The best shape of cluster for the Hubbard model with exchange on the sodalite net at n = 1

Spin-½ electrons move on an infinite three-dimensional lattice with sites A, B, C, D, E and F in each cell. Each cell's bonds, with the far end's cell offset in brackets, are A–B, A–C, B–D, C–E, D–F, E–F, A–E(1,0,0), B–F(1,0,0), C–B(0,1,0), E–D(0,1,0), D–A(0,0,1), F–C(0,0,1). Each site has four bonds.

  H = Σ_bonds [−t T_ij + J S_i·S_j] + Σ_sites (U/2) q_i²,

with T_ij = Σ_σ (c†_iσ c_jσ + h.c.), q_i = n_i − 1 and S_i the spin at i. Here t = 1, J = −0.4 and U = 5. There is n = 1 electron per site, and e is the ground-state energy per site.

Which of these clusters of six sites gives the highest lower bound on e? Sites are named by position, so B100 is site B of cell (1,0,0).
  (a) A000 B000 C000 D000 E000 D010
  (b) A000 B000 C000 D000 E000 F100
  (c) A000 C000 A010 B010 D010 F110
  (d) A000 B000 C000 E000 B010 E100
  (e) A000 B000 C100 E100 F100 B110
  (f) A000 B000 C000 E100 F100 C101
  (g) A000 B000 C000 D000 E100 F100
  (h) A000 B000 C100 E100 F100 D110
  (i) A000 B000 C000 D000 E000 F000

Bounds are rounded outwards (lower ones down, upper ones up), and a tiny safety margin can shift even round values. Gaps come from the printed numbers.

Averaging a ground state over the lattice's symmetries keeps its energy and gives equivalent terms equal means. All sites are equivalent. So if a cluster operator h has the same total coefficient, for each type of term, as one cell of H, then 6e = ⟨h⟩, which is at least the lowest level λ of h over all sectors of particle number and Sᶻ. Particle–hole symmetry makes a chemical potential unnecessary. A cluster's means refer to the lowest state of h, or to a mixture if there are several. A cell has twelve bonds, so with the sites numbered as listed, equal weights are:
cluster | bonds | shape | weight of a bond | of a site
(a) | 12 13 24 35 56 | path | 12/5 | 1
(b) | 12 13 24 26 35 | tree | 12/5 | 1
(c) | 12 24 34 45 46 | tree | 12/5 | 1
(d) | 12 13 16 34 35 | tree | 12/5 | 1
(e) | 12 14 25 34 36 45 | 4-ring, two dangling sites | 2 | 1
(f) | 12 13 14 25 45 56 | 4-ring, two dangling sites | 2 | 1
(g) | 12 13 15 24 26 56 | 4-ring, two dangling sites | 2 | 1
(h) | 12 14 25 34 45 46 | 4-ring, two dangling sites | 2 | 1
(i) | 12 13 24 35 46 56 | 6-ring | 2 | 1

Upper bounds come from trial states. Uncorrelated sites, filled at random so as to minimize just the on-site terms, have energy 0. A Hartree–Fock state in a doubled cell (local spins up to 0.35, hardly any net spin) gives e ≤ −0.5537. Separate rods holding 7/9 of the bonds, in matrix-product states of bond dimension 50, give e ≤ −0.4359. A gap is the distance from a lower bound to −0.5537, relative to the energy 0.5537 gained over the uncorrelated sites.

N lists the particle numbers in one optimal mixture, with uncertified probabilities.
cluster | equal weights | optimized weights | gap | N | seconds
(a) | −1.5594 | −1.4320 | 159% | 6 | 0.4
(b) | −1.4269 | −1.1992 | 117% | 5 (0.057), 6 (0.886), 7 (0.057) | 0.7
(c) | −1.3642 | −0.9934 | 79% | 3 (0.015), 5 (0.031), 6 (0.907), 7 (0.031), 9 (0.016) | 0.7
(d) | −1.3944 | −1.1766 | 112% | 6 | 0.3
(e) | −1.1964 | −1.0209 | 84% | 5 (0.068), 6 (0.865), 7 (0.067) | 0.5
(f) | −1.1746 | −0.9988 | 80% | 6 | 0.3
(g) | −1.2500 | −0.9797 | 77% | 6 | 0.5
(h) | −1.1479 | −0.9710 | 75% | 6 | 0.4
(i) | −1.4318 | −1.4318 | 159% | 6 | 0.2

Cluster (h) is best either way. Reweighting helps (c) most, by 0.3708.

The weights of (a) round to
  h = −6(T_12 + T_35)/2 − 3.98 T_13 − 2.02(T_24 + T_56)/2 − 2.39(S_1·S_2 + S_3·S_5)/2 − 1.54 S_1·S_3 − 0.87(S_2·S_4 + S_5·S_6)/2 + 9.41(q_1² + q_3²)/2 + 5.05(q_2² + q_5²)/2 + 0.54(q_4² + q_6²)/2.
With 0, 1, 2, … electrons the lowest levels are about 15.00, 5.08, −1.92, −5.44, −7.73, −8.27, −8.591, −8.27, −7.73, −5.44, −1.92, 5.08, 15.00. The proved minimum gives e ≥ −8.5915/6 ≥ −1.4320.

The weights of (g) round to
  h = −3.1 T_12 − 2.1(T_13 + T_24)/2 − 4.91(T_15 + T_26)/2 − 1.89 T_56 − 1.16 S_1·S_2 − 2.82(S_1·S_3 + S_2·S_4)/2 − 0.81(S_1·S_5 + S_2·S_6)/2 − 0.01 S_5·S_6 + 10.52(q_1² + q_2²)/2 + 0.09(q_3² + q_4²)/2 + 4.39(q_5² + q_6²)/2.
The levels are about 15.00, 5.43, −1.67, −4.01, −5.74, −5.82, −5.879, −5.82, −5.74, −4.01, −1.67, 5.43, 15.00. The proved minimum gives e ≥ −5.8794/6 = −0.9799. A separate certificate, not shown, has less rounded coefficients, and its own minimum over all particle numbers gives −0.9797.

For (h), h is the sum over rows of the coefficient times the average of the operators.
operators | equal share | mean at equal shares (uncertified) | optimized coefficient, rounded
T_ij, total −12:
  T_12, T_25 | 1/3 | 1.17 | −1.89
  T_14, T_45 | 1/3 | 0.65 | −5.94
  T_34, T_46 | 1/3 | 1.12 | −4.17
q_i², total 15:
  q_1², q_5² | 1/3 | 0.26 | 3.53
  q_2² | 1/6 | 0.35 | 1.59
  q_3², q_6² | 1/3 | 0.19 | 0.17
  q_4² | 1/6 | 0.38 | 9.71
S_i·S_j, total −4.8:
  S_1·S_2, S_2·S_5 | 1/3 | −0.20 | −1.83
  S_1·S_4, S_4·S_5 | 1/3 | −0.01 | −2.15
  S_3·S_4, S_4·S_6 | 1/3 | −0.24 | −0.82
The levels are about 15.00, 2.84, −2.32, −4.13, −5.48, −5.776, −5.826, −5.776, −5.48, −4.13, −2.32, 2.84, 15.00. The proved minimum gives e ≥ −5.8256/6 ≥ −0.9710. Equal weights let ⟨T_12⟩ exceed ⟨T_14⟩ by 0.52, and the optimum brings both to about 0.89.

The gap 0.4173 of (h) splits among the terms of H by the difference of their uncertified means:
term | coefficient per site | mean in the bound | in the best trial state | part of the gap
T_ij | −2 | 0.8946 | 0.6536 | 0.482
q_i² | 2.5 | 0.2856 | 0.2483 | −0.093
S_i·S_j | −0.8 | −0.1304 | −0.1659 | 0.028

Two shapes can share H, each adding its own λ. Pairing (h) with (a), (b), (c), (d), (e), (f), (g) or (i) gains nothing at this precision.

Result: −0.9710 ≤ e ≤ −0.5537, a gap of 75%. The lower bound comes from cluster (h), as worked above.

With U and J set to zero, the optimized bounds become (a) −2.6667, (b) −2.3095, (c) −2.0001, (d) −2.3095, (e) −2.0001, (f) −2.0001, (g) −2.0001, (h) −2.0001 and (i) −2.6667, so now (c), (e), (f), (g) and (h) tie for best.